Lower bounds from smaller clusters, for a biexciton with hole masses 10 and 1.5 and electron masses 2 and 1 in a plane

Four point charges move in a continuous plane, with H = Σ pᵢ²/2mᵢ + Σᵢ<ⱼ qᵢqⱼ/rᵢⱼ and ħ = 1. Particles 1 to 4 have charges +1, −1, +1, −1 and masses 10, 2, 1.5, 1. E is the bottom of the spectrum, at zero total momentum. Labels such as 12 name groups of particles. Bound E by splitting H.

Bounds are rounded outwards (lower ones down, upper ones up). Gaps, and percentages of them, come from the printed numbers.

If H is split into pieces, E is at least the sum of their ground energies. An attraction −g/r with kinetic energy νk²/2, where the momentum k is conjugate to the separation, has the ground energy −2g²/ν. An isolated pair has ν = 1/mᵢ + 1/mⱼ:
attracting pairs | g | ν | energy alone
12 | 1 | 0.6 | −10/3
14 | 1 | 1.1 | −20/11
23 | 1 | 7/6 | −12/7
34 | 1 | 5/3 | −1.2

Drop the repulsions (13, 24) and divide each particle's kinetic energy equally among its attractions. Rounded down, the pairs get ν₁₂ = 0.3; ν₁₄ = 0.55; ν₂₃ = 7/12; ν₃₄ = 5/6, so E ≥ −2[1/0.3 + 1/0.55 + 1/(7/12) + 1/(5/6)] ≥ −16.132. Better, particle 1 gives 0.67 to 12 and 0.33 to 14; 2 gives all to 12; 3 gives 0.85 to 23 and 0.15 to 34; 4 gives 0.53 to 14 and 0.47 to 34. Then ν₁₂ = 0.567; ν₁₄ = 0.563; ν₂₃ = 17/30; ν₃₄ = 0.57, and E ≥ −2[1/0.567 + 1/0.563 + 1/(17/30) + 1/0.57] ≥ −14.118.

At zero total momentum p₁ can be eliminated, and any combination Σcₙpₙ with cⱼ − cᵢ = 1 (and c₁ = 0) is conjugate to the separation of i and j. A semidefinite program picks
k₁₂ = p₂ + 0.396p₃ + 0.189p₄, ν₁₂ = 0.531
k₁₄ = 0.085p₂ + 0.251p₃ + p₄, ν₁₄ = 0.793
k₂₃ = −0.27p₂ + 0.73p₃ + 0.165p₄, ν₂₃ = 0.796
k₃₄ = −0.066p₂ − 0.47p₃ + 0.53p₄, ν₃₄ = 0.942
To three decimals, Σνk² is 0.599p₂² + 0.766p₃² + 1.098p₄² + 0.199p₂·p₃ + 0.199p₂·p₄ + 0.2p₃·p₄, and twice the kinetic energy is 0.6p₂² + 0.767p₃² + 1.1p₄² + 0.2p₂·p₃ + 0.2p₂·p₄ + 0.2p₃·p₄. Unrounded, the latter minus the former is positive semidefinite. So E ≥ −2[1/0.531 + 1/0.793 + 1/0.796 + 1/0.942] ≥ −10.925.

A triple can also keep part of a repulsion. Each takes a positive part of the kinetic form, which fixes its three ν (rounded here, with their shares of the isolated values; the rest of each is spent in triples that lack that pair). Its energy is at least inf (hφ)/φ for its Hamiltonian h and any φ > 0 (Barta). Here log φ is a polynomial of 255 terms in compactified distances, and Bernstein expansions verify the infimum. With optimized shares:
124: potential −0.52/r₁₂ − 0.74/r₁₄ + 0.75/r₂₄, with ν₁₂ = 0.2951 (49%), ν₁₄ = 0.5730 (52%), ν₂₄ = 0.4463 (30%). Its pair 14 alone would have −1.911, and the triple is above −1.9431.
123: potential −0.48/r₁₂ − 0.81/r₂₃ + 0.75/r₁₃, with ν₁₂ = 0.2998 (50%), ν₂₃ = 0.7651 (66%), ν₁₃ = 0.2109 (28%). Its pair 23 alone would have −1.715, and the triple is above −1.7944.
234: potential −0.19/r₂₃ − 0.48/r₃₄ + 0.25/r₂₄, with ν₂₃ = 0.2491 (21%), ν₃₄ = 0.6642 (40%), ν₂₄ = 0.1260 (8.4%). Its pair 34 alone would have −0.6938, and the triple is above −0.7095.
134: potential −0.26/r₁₄ − 0.52/r₃₄ + 0.25/r₁₃, with ν₁₄ = 0.3896 (35%), ν₃₄ = 0.7522 (45%), ν₁₃ = 0.0980 (13%). Its pair 34 alone would have −0.7190, and the triple is above −0.8964, by a smaller φ of 71 terms.
So E ≥ −1.9431 − 1.7944 − 0.7095 − 0.8964 ≥ −5.344.

From above, 200 correlated Gaussians give E ≤ −4.640, in ball arithmetic. Relative to that energy:
pieces | E ≥ | gap | seconds
pairs, equal shares | −16.132 | 248% | –
pairs, tuned shares | −14.118 | 204% | –
pairs, mixed momenta | −10.925 | 135% | 0.03
triples | −5.344 | 15% | 250
Thus −5.344 ≤ E ≤ −4.640, from the row for triples. Triples close 89% of the gap that pairs leave.

The rest is uncertified. The triples' own trial energies add up to −5.197, so up to about 21% of their gap comes from bounding them, and the rest from the splitting. With the repulsions dropped, the best triples would give about −10.4. In the Gaussian state the repulsion is 1.40 (13) and 1.39 (24), or 44% of the pairs' gap of 6.285. Each triple's mean in that state exceeds its bound. The last column is the loss, relative to |E|, of the best splitting without that triple and its copies.
triple | mean | excess, over all copies | loss without it
124 | −1.7330 | 0.2101 | 18%
123 | −1.6175 | 0.1769 | 24%
234 | −0.5739 | 0.1356 | 5.9%
134 | −0.7157 | 0.1807 | 4.7%

The relaxations' optimal ⟨1/r⟩, beside the Gaussian state's:
pairs | coupling | pairs' optimum | triples' optimum | Gaussians
12 | −1 | 7.53 | 5.4 | 6.15
13 | +1 | dropped | 1.5 | 1.40
14 | −1 | 5.04 | 2.7 | 1.83
23 | −1 | 5.03 | 2.5 | 1.76
24 | +1 | dropped | 1.3 | 1.39
34 | −1 | 4.25 | 2.6 | 2.34